A quantum dot of 16 unit cubes in three layers

Layer 1:
· · · A ·
· · B C ·
D · · · ·

Layer 2:
· · · · ·
· · E F G
H I J K L

Layer 3:
· · · · ·
· · · M N
O · · P ·

Layers are stacked along z, with x to the right and y up the page. Bound the lowest eigenvalue λ of the continuum −∇² in the union of A to P, with ψ = 0 on its surface. Is the seven-point finite-difference eigenvalue a bound here?

Bounds are rounded outwards (lower ones down, upper ones up). Gaps come from the printed bounds.

Enlarging the dot lowers λ, so the enclosing 5×3×3 box gives λ ≥ π²(1/25 + 1/9 + 1/9) ≥ 2.588. The ball of the same volume 16, with a radius just under 1.5632, lies lower too (Faber–Krahn), so λ ≥ π²/1.5632² ≥ 4.038. Along a wall-to-wall chord of length ℓ, the kinetic energy is at least π²/ℓ² per unit probability. Summed over the axis-parallel chords through a point, 1/ℓ² is 1/9 + 1/9 + 1/4 = 17/36 in F; 1/25 + 1/4 + 1/4 = 27/50 in K; 1/9 + 1/4 + 1/4 = 11/18 in C, E, G and M; 1/25 + 1/9 + 1 = 259/225 in H; 1/25 + 1/4 + 1 = 129/100 in J and L; 1/4 + 1/4 + 1 = 3/2 in B, N and P; and no less in A, D, I and O. So λ ≥ 17π²/36 ≥ 4.660.

A plane section, which costs at least its own lowest level (certified separately), can replace two of the chords. Each cube then pays for its section and for the chord normal to it.

normal | sections and their lower bounds | a cheapest cube | λ ≥
x | ACFKMP 4.66; BEJ, GLN 9.58; DHO 10.96; I 19.73 | K: 4.66 + π²/25 | 5.05
y | BCEFGMN 3.68; DHIJKLOP 7.93; A 19.73 | C: 3.68 + π²/4 | 6.14
z | EFGHIJKL 3.49; ABC, MNP 9.58; D, O 19.73 | F: 3.49 + π²/9 | 4.58

The inscribed 3×2×1 box EFGJKL gives λ ≤ 49π²/36 ≤ 13.44. A better trial state mixes the normalized ground states of four boxes, each extended by zero: u₁ on EFGJKL (3×2×1, level 13.44), u₂ on BCEF (2×1×2, level 14.81), u₃ on FGMN (2×1×2, level 14.81) and u₄ on FKMP (1×2×2, level 14.81). Where they overlap, (∫uᵢuⱼ, ∫∇uᵢ·∇uⱼ) is (0.291, 1.77) for u₁u₂ and u₁u₃; (0.429, 2.60) for u₁u₄; (0.101, 0.500) for u₂u₃; (0.114, 0.283) for u₂u₄; (0.360, 2.67) for u₃u₄. These are rounded to the safe side, and ψ = 10u₁ + 5u₂ + 6u₃ + 7u₄ has ∫ψ² ≥ 378.36 and ∫|∇ψ|² ≤ 4000.59, so λ ≤ 10.58.

Hersch's method gives each shared face its own number p, and adds p∫ψ² over that face to the energy on one side and −p∫ψ² on the other, which changes nothing in total. Each cube then separates into intervals with these Robin coefficients at their ends (∞ at walls), and λ is at least the lowest cube's level. The table gives each interval's two coefficients and its ground state, with rounded constants and coordinates measured within the cube, and adds up the exact levels, each rounded down.

cube | x ends: ground state | y | z | level ≥
A | (∞, ∞): sin(πx) | (−3.4, ∞): sinh(3.39(1−y)) | (∞, ∞): sin(πz) | 9.86 − 11.51 + 9.86 = 8.21
B | (∞, −1): x | (∞, ∞): sin(πy) | (∞, −1.5): sinh(1.29z) | 9.86 − 1.66 = 8.20
C | (1, ∞): sin(2.03(1−x)) | (∞, 3.4): sin(2.51y) | (∞, −1.7): sinh(1.55z) | 4.11 + 6.28 − 2.42 = 7.97
D | (∞, ∞): sin(πx) | (∞, ∞): sin(πy) | (∞, −3.4): sinh(3.39z) | 9.86 + 9.86 − 11.51 = 8.21
E | (∞, −1.2): sinh(0.790x) | (0.9, ∞): sin(1.99(1−y)) | (1.5, ∞): sin(2.17(1−z)) | −0.63 + 3.97 + 4.72 = 8.06
F | (1.2, 1.2): cos(1.41x − 0.71) | (0.8, ∞): sin(1.96(1−y)) | (1.7, 1.1): cos(1.49z − 0.85) | 1.98 + 3.83 + 2.21 = 8.02
G | (−1.2, ∞): sinh(0.790(1−x)) | (1.1, ∞): sin(2.06(1−y)) | (∞, 1.2): sin(2.09z) | −0.63 + 4.24 + 4.37 = 7.98
H | (∞, −2.5): sinh(2.46x) | (∞, ∞): sin(πy) | (3.4, 3.4): sin(2.05z + 0.54) | −6.08 + 9.86 + 4.22 = 8.00
I | (2.5, −3.4): cosh(3.40x + 0.94) | (∞, ∞): sin(πy) | (∞, ∞): sin(πz) | −11.57 + 9.86 + 9.86 = 8.15
J | (3.4, −1.5): sinh(1.43x + 0.45) | (∞, −0.9): sin(0.542y) | (∞, ∞): sin(πz) | −2.06 + 0.29 + 9.86 = 8.09
K | (1.5, 1.5): cos(1.54x − 0.77) | (∞, −0.8): sin(0.759y) | (∞, 1.7): sin(2.22z) | 2.37 + 0.57 + 4.94 = 7.88
L | (−1.5, ∞): sinh(1.29(1−x)) | (∞, −1.1): sinh(0.553y) | (∞, ∞): sin(πz) | −1.66 − 0.31 + 9.86 = 7.89
M | (∞, 1.4): sin(2.15x) | (0.7, ∞): sin(1.92(1−y)) | (−1.1, ∞): sinh(0.553(1−z)) | 4.61 + 3.68 − 0.31 = 7.98
N | (−1.4, ∞): sinh(1.14(1−x)) | (∞, ∞): sin(πy) | (−1.2, ∞): sinh(0.790(1−z)) | −1.31 + 9.86 − 0.63 = 7.92
O | (∞, ∞): sin(πx) | (∞, ∞): sin(πy) | (−3.4, ∞): sinh(3.39(1−z)) | 9.86 + 9.86 − 11.51 = 8.21
P | (∞, ∞): sin(πx) | (∞, −0.7): sin(0.921y) | (−1.7, ∞): sinh(1.55(1−z)) | 9.86 + 0.84 − 2.42 = 8.28

Hence λ ≥ 7.88, set by K, which beats the planes' 6.14. Subdividing tightens this. Each row below uses the optimal p on its grid for the lower bound, and Rayleigh–Ritz with piecewise triquadratic functions for the upper one. Graded parts grow as 1:3:5 from both ends.

parts per side | numbers p | functions | lower | upper | gap/upper | time
1 | 20 | 41 | 8.01 | 9.41 | 15% | 10 ms
2 equal | 272 | 627 | 8.35 | 9.20 | 9.2% | 50 ms
4 equal | 2624 | 6503 | 8.68 | 9.11 | 4.7% | 0.7 s
4 graded | 2624 | 6503 | 8.79 | 9.08 | 3.2% | 0.7 s
6 graded | 9360 | 23771 | 8.91 | 9.06 | 1.7% | 4.4 s

On a box, the seven-point Laplacian always underestimates λ. On this region it gives, in floating point:

spacing | inner points | eigenvalue | verdict
1/2 | 41 | 9.48 | too high
1/3 | 218 | 9.48 | too high
1/4 | 627 | 9.40 | too high
1/6 | 2525 | 9.29 | too high
1/8 | 6503 | 9.22 | too high

So it is not a lower bound here.